A ladder of bounds on the lowest ¹A′, ³A′ and ³A″ levels of LiHeH₂⁵⁺ (centred triangle, R = 1.25 bohr)

Two electrons move in the continuum around fixed nuclei: Li, He and H(2) form an equilateral triangle, at a distance R from H(1) at its centre, where R = 1.25. In atomic units Ĥ = h₁ + h₂ + 1/r₁₂, with h = −∇²/2 − 1/r_H(1) − 3/r_Li − 2/r_He − 1/r_H(2). Energies omit the nuclear repulsion, 1/1.25 + 2/1.25 + 3/1.25 + 2/2.165 + 3/2.165 + 6/2.165 ≈ 9.881. The point group is Cs, with H(1) at (0.31, 0, 0), Li at (−0.77, 0.63, 0), He at (0.31, −1.25, 0) and H(2) at (1.39, 0.63, 0). In each of the sectors ¹A′ (totally symmetric), ³A′ and ³A″ (transforming like z), the levels are E₀ ≤ E₁ ≤ …, with each multiplet counted once. Enclose E₀.

Bounds are rounded outwards (lower ones and ρ down, upper ones up). Percentage gaps come from the printed numbers.

The simplest bound unites the centres. With the hydrogen-like g_A = −∇²/2 − 7/r_A, h = (1/7)g_H(1) + (3/7)g_Li + (2/7)g_He + (1/7)g_H(2), so dropping the repulsion and filling each g's shells gives at least −49 for singlets (1s²) and −30.625 for triplets (1s 2s). The states of h below −1.23 are counted by the eigenvalues above 1 of its Birman–Schwinger kernel. Expanding that in 2024 Sturmians, with a bound on the rest, shows that eigenvalue number 28 is at most 0.976, so there are only 27: 18×a′ + 9×a″. Gaussian orbitals |i⟩ approximate those, and 9×a′ + 4×a″ more allow for correlation. Bounds on their residuals prove h ≥ Σ eᵢ|i⟩⟨i| − 1.23(1 − P), where P projects on all 40. These are the main ones used below, with their radius about the centre of charge, their mean inverse distance from each kind of centre (which shows where they sit) and their e:

orbital | √⟨r²⟩ | ⟨1/r_H(1)⟩ | ⟨1/r_Li⟩ | ⟨1/r_He⟩ | ⟨1/r_H(2)⟩ | e
1a′ | 1.09 | 0.87 | 2.92 | 0.48 | 0.48 | −6.749
2a′ | 1.22 | 1.18 | 0.70 | 1.61 | 0.59 | −4.913
3a′ | 1.36 | 1.16 | 0.72 | 1.09 | 0.87 | −3.882
1a″ | 1.51 | 0.78 | 0.78 | 0.56 | 0.51 | −3.189
4a′ | 1.5 | 0.84 | 0.82 | 0.78 | 0.62 | −3.149
5a′ | 1.9 | 0.66 | 0.73 | 0.49 | 0.67 | −2.735
2a″ | 1.9 | 0.61 | 0.63 | 0.62 | 0.45 | −2.386
3a″ | 2.2 | 0.56 | 0.49 | 0.48 | 0.54 | −2.113
4a″ | 2.9 | 0.47 | 0.44 | 0.37 | 0.36 | −1.760

¹A′ has 27·28/2 (a′⊗a′) + 13·14/2 (a″⊗a″) = 469 configurations. ³A′ has 27·26/2 (a′⊗a′) + 13·12/2 (a″⊗a″) = 429 configurations. ³A″ has 27·13 (a′⊗a″) = 351 configurations. Without repulsion a configuration has its bare energy, the sum of its e. A state with an electron outside P is only known to lie above −6.749 − 1.23 = −7.979, a ceiling on every bound from these orbitals. Bazley's projection restores part of the repulsion: by Cauchy–Schwarz, 1/r₁₂ is at least the operator that is (Q r₁₂ Q)⁻¹ on a set Q of configurations and 0 elsewhere, so that replacement lowers every level.

Alone in Q, a configuration is lifted by 1/⟨r₁₂⟩, which is less than its true ⟨1/r₁₂⟩, while the others stay at their bare energies. The lowest few are:

sector | configuration | bare | ⟨r₁₂⟩ | bare + 1/⟨r₁₂⟩ | ⟨1/r₁₂⟩
¹A′ | (1a′)² | −6.749 − 6.749 = −13.498 | 0.7590 | −12.18 | 1.82
¹A′ | 1a′ 2a′ | −6.749 − 4.913 = −11.662 | 1.802 | −11.11 | 0.722
¹A′ | 1a′ 3a′ | −6.749 − 3.882 = −10.631 | 1.759 | −10.06 | 0.752
¹A′ | 1a′ 4a′ | −6.749 − 3.149 = −9.898 | 1.661 | −9.30 | 0.856
³A′ | 1a′ 2a′ | −6.749 − 4.913 = −11.662 | 1.898 | −11.14 | 0.592
³A′ | 1a′ 3a′ | −6.749 − 3.882 = −10.631 | 1.834 | −10.09 | 0.636
³A′ | 1a′ 4a′ | −6.749 − 3.149 = −9.898 | 1.758 | −9.33 | 0.706
³A′ | 1a′ 5a′ | −6.749 − 2.735 = −9.484 | 1.903 | −8.96 | 0.643
³A″ | 1a′ 1a″ | −6.749 − 3.189 = −9.938 | 1.652 | −9.33 | 0.716
³A″ | 1a′ 2a″ | −6.749 − 2.386 = −9.135 | 2.125 | −8.66 | 0.580
³A″ | 1a′ 3a″ | −6.749 − 2.113 = −8.862 | 2.313 | −8.43 | 0.493
³A″ | 1a′ 4a″ | −6.749 − 1.760 = −8.509 | 2.837 | −8.16 | 0.431

With Q made of all configurations of the lowest orbitals (43 s in all), each sector's first two levels are bounded as follows:

orbitals | size of Q in ¹A′ | E₀ ≥ | E₁ ≥ | size of Q in ³A′ | E₀ ≥ | E₁ ≥ | size of Q in ³A″ | E₀ ≥ | E₁ ≥
1 | 1 | −12.181 | −11.662 | 0 | −11.662 | −10.631 | 0 | −9.938 | −9.135
2 | 3 | −12.163 | −11.070 | 1 | −11.136 | −10.631 | 0 | −9.938 | −9.135
3 | 6 | −12.153 | −11.059 | 3 | −11.129 | −10.070 | 0 | −9.938 | −9.135
4 | 7 | −12.151 | −11.058 | 3 | −11.129 | −10.070 | 3 | −9.333 | −9.135
6 | 16 | −12.135 | −11.034 | 10 | −11.112 | −10.059 | 5 | −9.330 | −9.135
9 | 31 | −12.110 | −11.028 | 22 | −11.109 | −10.053 | 14 | −9.318 | −8.862
13 | 55 | −12.108 | −11.026 | 42 | −11.108 | −10.045 | 36 | −9.306 | −8.629
27 | 216 | −12.093 | −11.020 | 189 | −11.105 | −10.040 | 162 | −9.302 | −8.609
33 | 319 | −12.075 | −11.011 | 286 | −11.100 | −10.030 | 242 | −9.293 | −8.605
40 | 469 | −11.989 | −10.992 | 429 | −11.095 | −10.021 | 351 | −9.281 | −8.586

For a normalized ψ of K symmetrized correlated Gaussians, λ = ⟨Ĥ⟩ is an upper bound and r = (Ĥ − λ)ψ is the residual. If λ < ρ ≤ E₁, then (Ĥ − E₀)(Ĥ − ρ) ≥ 0, which gives Temple's E₀ ≥ λ − ‖r‖²/(ρ − λ). Even with half its kinetic energy, h is certified to stay above −13. So with T the electrons' kinetic energy and any s > 0, Ĥ + c ≥ (T + s)/2 for c = 26 + s/2. Dividing the product by Ĥ + c discounts the residual's short wavelengths, and gives the weighted bound E₀ ≥ λ − μ(ρ + c)/(ρ − λ) for a certified μ ≥ 2⟨r|(T + s)⁻¹|r⟩. Both norms are rounded up far enough to cover the rounding of λ.

¹A′ has ρ = −10.992, s = 5 and c = 28.5:

K | λ | ‖r‖² | μ | Temple's bound | weighted bound | seconds
4 | −11.742 | 23.5 | 0.165 | −43.1 | −15.594 | 0.2
8 | −11.818 | 15.4 | 0.0769 | −30.5 | −13.448 | 0.5
16 | −11.847 | 10.8 | 0.0252 | −24.5 | −12.364 | 1.1
32 | −11.8578 | 5.10 | 0.00494 | −17.75 | −11.9577 | 2.2
64 | −11.8597 | 2.31 | 0.000684 | −14.53 | −11.8736 | 6.0
128 | −11.86003 | 0.942 | 7.91×10⁻⁵ | −12.95 | −11.86163 | 18
256 | −11.860065 | 0.373 | 1.06×10⁻⁵ | −12.290 | −11.860279 | 65

In the last row ρ − λ = 0.868065, so the weighted bound subtracts 1.06×10⁻⁵·17.508/0.868065 ≤ 0.000214.

³A′ has ρ = −10.021, s = 5 and c = 28.5:

K | λ | ‖r‖² | μ | Temple's bound | weighted bound | seconds
4 | −10.918 | 20.6 | 0.219 | −33.9 | −15.430 | 0.2
8 | −11.025 | 14.7 | 0.0843 | −25.7 | −12.577 | 0.5
16 | −11.062 | 9.24 | 0.0267 | −19.94 | −11.536 | 1.3
32 | −11.075 | 4.96 | 0.00638 | −15.79 | −11.187 | 2.4
64 | −11.0776 | 2.59 | 0.000952 | −13.53 | −11.0943 | 6.2
128 | −11.07800 | 0.801 | 0.000129 | −11.836 | −11.08026 | 17
256 | −11.078045 | 0.457 | 1.67×10⁻⁵ | −11.511 | −11.078337 | 63

In the last row ρ − λ = 1.057045, so the weighted bound subtracts 1.67×10⁻⁵·18.479/1.057045 ≤ 0.000292.

³A″ has ρ = −8.586, s = 5 and c = 28.5:

K | λ | ‖r‖² | μ | Temple's bound | weighted bound | seconds
4 | −9.170 | 16.0 | 0.113 | −36.6 | −13.024 | 0.3
8 | −9.231 | 10.9 | 0.0485 | −26.2 | −10.729 | 0.7
16 | −9.254 | 5.88 | 0.0148 | −18.06 | −9.696 | 1.7
32 | −9.260 | 3.57 | 0.00359 | −14.56 | −9.367 | 4.0
64 | −9.2621 | 1.60 | 0.000807 | −11.63 | −9.2859 | 9.9
128 | −9.26250 | 0.752 | 0.000189 | −10.38 | −9.26807 | 28
256 | −9.26256 | 0.385 | 4.38×10⁻⁵ | −9.832 | −9.26385 | 97

In the last row ρ − λ = 0.67656, so the weighted bound subtracts 4.38×10⁻⁵·19.914/0.67656 ≤ 0.00129.

Here are the lower bounds together. In brackets is each one's gap to the best upper bound, relative to the ionization energy (the ion's ground energy, from a separate trial function, less this level's upper bound: −6.739 + 11.860 = 5.121 for ¹A′, −6.739 + 11.078 = 4.339 for ³A′, −6.739 + 9.262 = 2.523 for ³A″).

method | ¹A′ | ³A′ | ³A″
united centres | −49 (725%) | −30.625 (450%) | −30.625 (847%)
bare | −13.498 (32%) | −11.662 (13%) | −9.938 (27%)
Bazley, one configuration | −12.181 (6.3%) | −11.136 (1.3%) | −9.333 (2.8%)
Bazley, 40 orbitals | −11.989 (2.5%) | −11.095 (0.39%) | −9.281 (0.73%)
Temple | −12.290 (8.4%) | −11.511 (10%) | −9.832 (23%)
weighted | −11.860279 (0.0042%) | −11.078337 (0.0067%) | −9.26385 (0.051%)
E₀ ∈ | [−11.860279, −11.860065] | [−11.078337, −11.078045] | [−9.26385, −9.26256]

³A′ − ¹A′ is in [0.781728, 0.782234], and the first row whose bound on ³A′ proves that order is "bare". ³A″ − ¹A′ is in [2.596215, 2.597719], and the first row whose bound on ³A″ proves that order is "bare". Adding at least 9.880 for the centres puts ¹A′ above −1.981, at least 5.241 above separated ground-state Li⁺ + He²⁺ + H⁺ + H⁺ (at most −(3 − 5/16)² ≤ −7.222, by a screened 1s² trial function). Adding at least 9.880 for the centres puts ³A′ above −1.199, at least 5.301 above separated ground-state Li²⁺ + He⁺ + H⁺ + H⁺ (−9/2 − 2 = −6.5). The lowest triplet is ³A′, as the same methods give ³A″ ≥ −9.26385. The last trial functions have these means, which are not bounds (Σ runs over the electrons, and equivalent centres are averaged):

state | kinetic energy | r₁₂ | 1/r₁₂ | Σ1/r_H(1) | Σ1/r_Li | Σ1/r_He | Σ1/r_H(2)
¹A′ | 6.736 | 1.00 | 1.396 | 1.885 | 4.976 | 1.090 | 1.001
³A′ | 6.482 | 2.01 | 0.550 | 1.941 | 3.560 | 2.225 | 1.041
³A″ | 5.556 | 1.90 | 0.615 | 1.617 | 3.551 | 1.084 | 0.996